Completing the square for a three-term power-law potential in three dimensions

(a) A particle in three dimensions has H = −∇² + V with V = 9r − 10/r + 2/r² (ħ²/2m = 1). E₀ is its lowest energy. Bound E₀ from below by factorizing H, and from above by a trial state.
(b) As in (a), with V = 9r − 16/r + 2/r².

Bounds are rounded outwards (lower ones down, upper ones up). Gaps, and the percentages by which bounds miss, come from the rounded numbers as printed.

(a) The ground state has no node, so work among radial states. Here ∇²ψ = ψ″ + 2ψ′/r, with weight r².

For real W(r), integrating ‖ψ′ + Wψ‖² by parts gives H = A†A + U, with A = d/dr + W and U = V + div W − W², where div W = W′ + 2W/r (it is enough to treat ψ that vanish near r = 0). As A†A ≥ 0, E₀ ≥ inf U, and a number lies under U if the difference can be written with no negative term.

With W = a, U = 9r − a² + (2a − 10)/r + 2/r², and inf U is largest near a = 2.03. For W = 2,
  div W = 4/r and W² = 4
  U = 9r − 4 − 6/r + 2/r²
  r²(U + 15/4) = 9r³ − r²/4 − 6r + 2 = (r − 1/2)²(9r + 31/4) + (r − 1/4)² ≥ 0
so E₀ ≥ −15/4 = −3.75.

With W = b + a/r, U = 9r − b² + (−2ab + 2b − 10)/r + (−a² + a + 2)/r², and inf U is largest near a = −1.00 and b = 3.32. For W = 7/2 − 1/r,
  div W = 7/r − 1/r² and W² = 49/4 − 7/r + 1/r²
  U = 9r − 49/4 + 4/r
  r(U + 1/4) = 9r² − 12r + 4 = 9(r − 2/3)² ≥ 0
so E₀ ≥ −1/4 = −0.25.

Upper bound. The mean energy of any trial state is at least E₀. The state ψ = r e^(−ar) has ⟨rⁿ⁺¹⟩/⟨rⁿ⟩ = (n + 5)/(2a), and kinetic energy a²/3. So ⟨H⟩ = a²/3 + 45/(2a) − 5a + 2a²/3, which has a minimum near a = 3.45, and a = 7/2 gives E₀ ≤ 49/12 + 45/7 − 35/2 + 49/6 = 33/28 < 1.179.

A more flexible state does better. Take ψ = (1 + 7r/2)φ with φ = r e^(−9r/2), so that ψ′/φ = −63r/4 + 5/2 + 1/r. Averaging over the normalized φ², ⟨rⁿ⁺¹⟩/⟨rⁿ⟩ = (n + 5)/9, so ⟨1/r²⟩ = 27/4, ⟨1/r⟩ = 9/4, ⟨r⟩ = 5/9, ⟨r²⟩ = 10/27 and ⟨r³⟩ = 70/243. Then
  norm = ⟨49r²/4 + 7r + 1⟩ = 245/54 + 35/9 + 1 = 509/54
  kinetic = ⟨3969r²/16 − 315r/4 − 101/4 + 5/r + 1/r²⟩ = 735/8 − 175/4 − 101/4 + 45/4 + 27/4 = 327/8
  potential = ⟨441r³/4 + 63r² − 227r/2 − 91/2 + 4/r + 2/r²⟩ = 1715/54 + 70/3 − 1135/18 − 91/2 + 9 + 27/2 = −836/27
and E₀ ≤ (327/8 − 836/27)/(509/54) = 2141/2036 < 1.052.

So −0.250 ≤ E₀ ≤ 1.052, a gap of 13% of the zero-point energy (10.1). Numerically (uncertified) E₀ ≈ 1.0396. On the same scale the lower bounds −3.750 and −0.250 miss it by 47% and 13%, and the upper bounds 1.179 and 1.052 by 1.4% and 0.12%. In the numerical state, and for the last W, ⟨A†A⟩ makes up 9% of E₀ + 1/4 and ⟨U + 1/4⟩ the other 91%.

(b) With W = a, U = 9r − a² + (2a − 16)/r + 2/r², and inf U is largest near a = 2.85. For W = 3,
  div W = 6/r and W² = 9
  U = 9r − 9 − 10/r + 2/r²
  r²(U + 145/8) = 9r³ + 73r²/8 − 10r + 2 = 9r(r − 1/3)² + (121/8)(r − 4/11)² ≥ 0
so E₀ ≥ −145/8 > −18.13.

With W = b + a/r, U = 9r − b² + (−2ab + 2b − 16)/r + (−a² + a + 2)/r², and inf U is largest near a = −1.00 and b = 4.45. For W = 9/2 − 1/r,
  div W = 9/r − 1/r² and W² = 81/4 − 9/r + 1/r²
  U = 9r − 81/4 + 2/r
  r(U + 471/40) = 9r² − 339r/40 + 2 = 9(r − 113/240)² + 31/6400 ≥ 0
so E₀ ≥ −471/40 > −11.78.

Upper bound. The state ψ = r e^(−ar) has ⟨rⁿ⁺¹⟩/⟨rⁿ⟩ = (n + 5)/(2a), and kinetic energy a²/3. So ⟨H⟩ = a²/3 + 45/(2a) − 8a + 2a²/3, which has a minimum near a = 4.54, and a = 9/2 gives E₀ ≤ 27/4 + 5 − 36 + 27/2 = −43/4 = −10.75.

A more flexible state does better. Take ψ = (1 + 11r/6)φ with φ = r e^(−11r/2), so that ψ′/φ = −121r/12 − 11/6 + 1/r. Averaging over the normalized φ², ⟨rⁿ⁺¹⟩/⟨rⁿ⟩ = (n + 5)/11, so ⟨1/r²⟩ = 121/12, ⟨1/r⟩ = 11/4, ⟨r⟩ = 5/11, ⟨r²⟩ = 30/121 and ⟨r³⟩ = 210/1331. Then
  norm = ⟨121r²/36 + 11r/3 + 1⟩ = 5/6 + 5/3 + 1 = 7/2
  kinetic = ⟨14641r²/144 + 1331r/36 − 605/36 − 11/(3r) + 1/r²⟩ = 605/24 + 605/36 − 605/36 − 121/12 + 121/12 = 605/24
  potential = ⟨121r³/4 + 33r² − 403r/9 − 935/18 − 26/(3r) + 2/r²⟩ = 105/22 + 90/11 − 2015/99 − 935/18 − 143/6 + 121/6 = −6238/99
and E₀ ≤ (605/24 − 6238/99)/(7/2) = −4277/396 < −10.80.

So −11.78 ≤ E₀ ≤ −10.80, a gap of 5.2% of the zero-point energy (19.0). Numerically (uncertified) E₀ ≈ −10.803. On the same scale the lower bounds −18.13 and −11.78 miss it by 39% and 5.1%, and the upper bounds −10.75 and −10.80 by 0.28% and 0.016%. In the numerical state, and for the last W, ⟨A†A⟩ makes up 5% of E₀ + 471/40 and ⟨U + 471/40⟩ the other 95%.